Inner projections for two anyons with statistics parameter 1/4 in a trap, with dipolar repulsion

Two anyons in a plane gain the phase exp(iπα), α = 1/4, on exchange, and their wavefunction vanishes at contact. They have H = ½(p₁² + p₂² + r₁² + r₂²) + V in oscillator units, with V = 3/r³ at distance r. E is the second level with relative angular momentum −2 + α and an unexcited centre of mass.

Bounds are rounded outwards (lower ones down, upper ones up). Gaps come from the printed numbers.

Write the state as f(r) times the free r^(7/4) exp(−r²/4). On f, H = 15/4 + K + V, and means ⟨…⟩ have the weight r^(9/2) exp(−r²/2). Here Krᵏ = k rᵏ − k(k + 7/2) rᵏ⁻², so Kr = −(9/2)/r + r and Kr² = −11 + 2r². Its levels are 0, 2, 4, 6, … ⟨Krᵏ⟩ = 0 and ⟨r⟩ = μ = √2 Γ(13/4)/Γ(11/4) ≈ 2.241535 give ⟨r⁻¹⟩ = (2/9)μ, ⟨r²⟩ = 11/2, ⟨r³⟩ = (13/2)μ, ⟨r⁴⟩ = 165/4, ⟨r⁵⟩ = (221/4)μ, ⟨r⁶⟩ = 3135/8 and ⟨r⁷⟩ = (4641/8)μ.

Schwarz's inequality gives V ≥ |g⟩⟨g|/⟨g²/V⟩ for any g. Choosing g = (K − ε)f makes this weaker repulsion solvable: it lifts as many of K's levels above ε as the quadratic form G = ⟨fg⟩ + ⟨g²/V⟩ has negative directions. Try f = 1 − (2/11)r², with Kf = 2 − (4/11)r² and 1/V = r³/3:
⟨f²⟩ = ⟨1 − (4/11)r² + (4/121)r⁴⟩ = 1 − 2 + 15/11 = 4/11
⟨r³f²⟩ = ⟨r³ − (4/11)r⁵ + (4/121)r⁷⟩ = (13/2)μ − (221/11)μ + (4641/242)μ = (676/121)μ.
So G ≈ 4.1743(ε − 2)² − 0.36364(ε − 2), negative from 2.000 to 2.087. Hence E − 15/4 ≥ 2.087.

At ε = 2.472, one of two levels must be lifted:
f = 1 − 5.04r + 1.8r²
g = 22.68/r − 22.272 + 7.41888r − 0.8496r²
⟨fg⟩ ≈ ⟨22.68/r − 136.5792 + 160.49376r − 78.330355r² + 17.635968r³ − 1.52928r⁴⟩ ≈ −2.4736
⟨g²/V⟩ ≈ ⟨171.4608r − 336.75264r² + 277.52079r³ − 123.00148r⁴ + 30.961454r⁵ − 4.2020536r⁶ + 0.24060672r⁷⟩ ≈ 2.4696.
G ≈ −0.0040 < 0, so E − 15/4 ≥ 2.472. Bazley's projection on 2, 3, 4, 8 and 16 of K's eigenfunctions gives 2.141, 2.263, 2.343, 2.457 and 2.4894.

Building f from the first n of 1, r, r², …, with Rayleigh–Ritz in the same, encloses E − 15/4. Gaps are relative to V's shift of this level, about 0.496.
n | lower | upper | gap | time
3 | 2.472 | 2.497 | 5.0% | 10 ms
4 | 2.4947 | 2.4964 | 0.34% | 10 ms
6 | 2.49600 | 2.49621 | 0.042% | 20 ms
8 | 2.496076 | 2.496176 | 0.020% | 30 ms
12 | 2.496103 | 2.496125 | 0.0044% | 60 ms
16 | 2.4961177 | 2.4961198 | 0.00042% | 0.10 s
24 | 2.496119583 | 2.496119627 | 8.9×10⁻⁶% | 0.25 s
So 6.246119583 ≤ E ≤ 6.246119627.